Completing the square for a well between two plateaus

(a) A particle on the line has H = −d²/dx² + V with V = 2 tanh³x + 12 tanh²x − tanh x (ħ²/2m = 1). E₀ is its lowest energy. Bound E₀ from below by factorizing H, and from above by a trial state.
(b) As in (a), with V = 9 tanh³x + 12 tanh²x − tanh x.

Bounds are rounded outwards (lower ones down, upper ones up). Gaps, and the percentages by which bounds miss, come from the rounded numbers as printed.

(a) Put t = tanh x ∈ (−1, 1), so that t′ = 1 − t² and V = 2t³ + 12t² − t, which tends to 11 on the left and 13 on the right.

For real W(x), integrating ‖ψ′ + Wψ‖² by parts gives H = A†A + U, with A = d/dx + W and U = V + W′ − W². As A†A ≥ 0, E₀ ≥ inf U, and a number lies under U if the difference can be written with no negative term.

With W = at, U = 2t³ + (−a² − a + 12)t² − t + a, and inf U is largest near a = 2.88. For W = 14t/5,
  W′ = 14/5 − 14t²/5 and W² = 196t²/25
  U = 2t³ + 34t²/25 − t + 14/5
  U − 851/320 = 2t³ + 34t²/25 − t + 9/64 = (t − 1/4)²(2t + 9/4) + 11t²/100 ≥ 0
so E₀ ≥ 851/320 > 2.659.

With W = bt² + at, U = −b²t⁴ + (−2ab − 2b + 2)t³ + (−a² − a + 12)t² + (2b − 1)t + a, and inf U is largest near a = 2.88 and b = 0.311. For W = t²/3 + 17t/6,
  W′ = −2t³/3 − 17t²/6 + 2t/3 + 17/6 and W² = t⁴/9 + 17t³/9 + 289t²/36
  U = −t⁴/9 − 5t³/9 + 41t²/36 − t/3 + 17/6
  U − 14/5 = −t⁴/9 − 5t³/9 + 41t²/36 − t/3 + 1/30 = (t − 1/6)²[(1 − t)(t/9 + 19/27) + 13/54] + (23/3240 − t/486) ≥ 0
so E₀ ≥ 14/5 = 2.8.

Upper bound. The mean energy of any trial state is at least E₀. Take ψ = φ = e^(x/16) sech³x, so that ψ′/φ = 1/16 − 3t. Averaging over the normalized φ², (n + 6)⟨tⁿ⁺¹⟩ = n⟨tⁿ⁻¹⟩ + (1/8)⟨tⁿ⟩, so ⟨t⟩ = 1/48, ⟨t²⟩ = 55/384 and ⟨t³⟩ = 61/8192. Then
  kinetic = ⟨9t² − 3t/8 + 1/256⟩ = 165/128 − 1/128 + 1/256 = 329/256
  potential = ⟨2t³ + 12t² − t⟩ = 61/4096 + 55/32 − 1/48 = 21047/12288
and E₀ ≤ 329/256 + 21047/12288 = 36839/12288 < 2.998.

So 2.800 ≤ E₀ ≤ 2.998, a gap of 6.6% of the zero-point energy (3.02). Numerically (uncertified) E₀ ≈ 2.9960. On the same scale the lower bounds 2.659 and 2.800 miss it by 11% and 6.5%, and the upper by 0.066%. In the numerical state, and for the last W, ⟨A†A⟩ makes up 6% of E₀ − 14/5 and ⟨U − 14/5⟩ the other 94%.

(b) Put t = tanh x ∈ (−1, 1), so that t′ = 1 − t² and V = 9t³ + 12t² − t, which tends to 4 on the left and 20 on the right.

With W = at, U = 9t³ + (−a² − a + 12)t² − t + a, and inf U is largest near a = 1.57. For W = 3t/2,
  W′ = 3/2 − 3t²/2 and W² = 9t²/4
  U = 9t³ + 33t²/4 − t + 3/2
  U − 1907/1296 = 9t³ + 33t²/4 − t + 37/1296 = (t − 1/18)²(9t + 37/4) ≥ 0
so E₀ ≥ 1907/1296 > 1.471.

With W = bt² + at, U = −b²t⁴ + (−2ab − 2b + 9)t³ + (−a² − a + 12)t² + (2b − 1)t + a, and inf U is largest near a = 2.60 and b = 1.31. For W = 5t²/4 + 5t/2,
  W′ = −5t³/2 − 5t²/2 + 5t/2 + 5/2 and W² = 25t⁴/16 + 25t³/4 + 25t²/4
  U = −25t⁴/16 + t³/4 + 13t²/4 + 3t/2 + 5/2
  U − 37/16 = −25t⁴/16 + t³/4 + 13t²/4 + 3t/2 + 3/16 = (t + 1/4)²[(t + 1)(83/32 − 25t/16) + 1303/5888] + (25/1472)(t + 33/40)² ≥ 0
so E₀ ≥ 37/16 > 2.312.

With W = kt² + bt + a, U = −k²t⁴ + (−2bk − 2k + 9)t³ + (−2ak − b² − b + 12)t² + (−2ab + 2k − 1)t + b − a², and inf U is largest near a = 0.242, b = 2.67 and k = 1.25. For W = 19t²/15 + 8t/3 + 7/30,
  W′ = −38t³/15 − 8t²/3 + 38t/15 + 8/3 and W² = 361t⁴/225 + 304t³/45 + 1733t²/225 + 56t/45 + 49/900
  U = −361t⁴/225 − 13t³/45 + 367t²/225 + 13t/45 + 2351/900
  U − 31/12 = (t + 1/12)²[(1 − t)(361t/225 + 439/270) + 43/2160] + (179t/12150 + 3017/172800) ≥ 0
so E₀ ≥ 31/12 > 2.583.

Upper bound. Take ψ = φ = e^(−x/2) (sech x)^(5/2), so that ψ′/φ = −5t/2 − 1/2. Averaging over the normalized φ², (n + 5)⟨tⁿ⁺¹⟩ = n⟨tⁿ⁻¹⟩ − ⟨tⁿ⟩, so ⟨t⟩ = −1/5, ⟨t²⟩ = 1/5 and ⟨t³⟩ = −3/35. Then
  kinetic = ⟨25t²/4 + 5t/2 + 1/4⟩ = 5/4 − 1/2 + 1/4 = 1
  potential = ⟨9t³ + 12t² − t⟩ = −27/35 + 12/5 + 1/5 = 64/35
and E₀ ≤ 1 + 64/35 = 99/35 < 2.829.

A more flexible state does better. Take ψ = (1 + 2t/3)φ with φ = e^(−x) (sech x)^(7/3), so that ψ′/φ = −20t²/9 − 3t − 1/3. Averaging over the normalized φ², (n + 14/3)⟨tⁿ⁺¹⟩ = n⟨tⁿ⁻¹⟩ − 2⟨tⁿ⟩, so ⟨t⟩ = −3/7, ⟨t²⟩ = 39/119, ⟨t³⟩ = −27/119, ⟨t⁴⟩ = 513/2737 and ⟨t⁵⟩ = −405/2737. Then
  norm = ⟨4t²/9 + 4t/3 + 1⟩ = 52/357 − 4/7 + 1 = 205/357
  kinetic = ⟨400t⁴/81 + 40t³/3 + 283t²/27 + 2t + 1/9⟩ = 7600/8211 − 360/119 + 3679/1071 − 6/7 + 1/9 = 4840/8211
  potential = ⟨4t⁵ + 52t⁴/3 + 221t³/9 + 32t²/3 − t⟩ = −1620/2737 + 8892/2737 − 39/7 + 416/119 + 3/7 = 2764/2737
and E₀ ≤ (4840/8211 + 2764/2737)/(205/357) = 13132/4715 < 2.786.

So 2.583 ≤ E₀ ≤ 2.786, a gap of 17% of the binding energy (1.23 below the continuum at 4). Numerically (uncertified) E₀ ≈ 2.7673. On the same scale the lower bounds 1.471, 2.312 and 2.583 miss it by 105%, 37% and 15%, and the upper bounds 2.829 and 2.786 by 5.0% and 1.5%. In the numerical state, and for the last W, ⟨A†A⟩ makes up 1% of E₀ − 31/12 and ⟨U − 31/12⟩ the other 99%.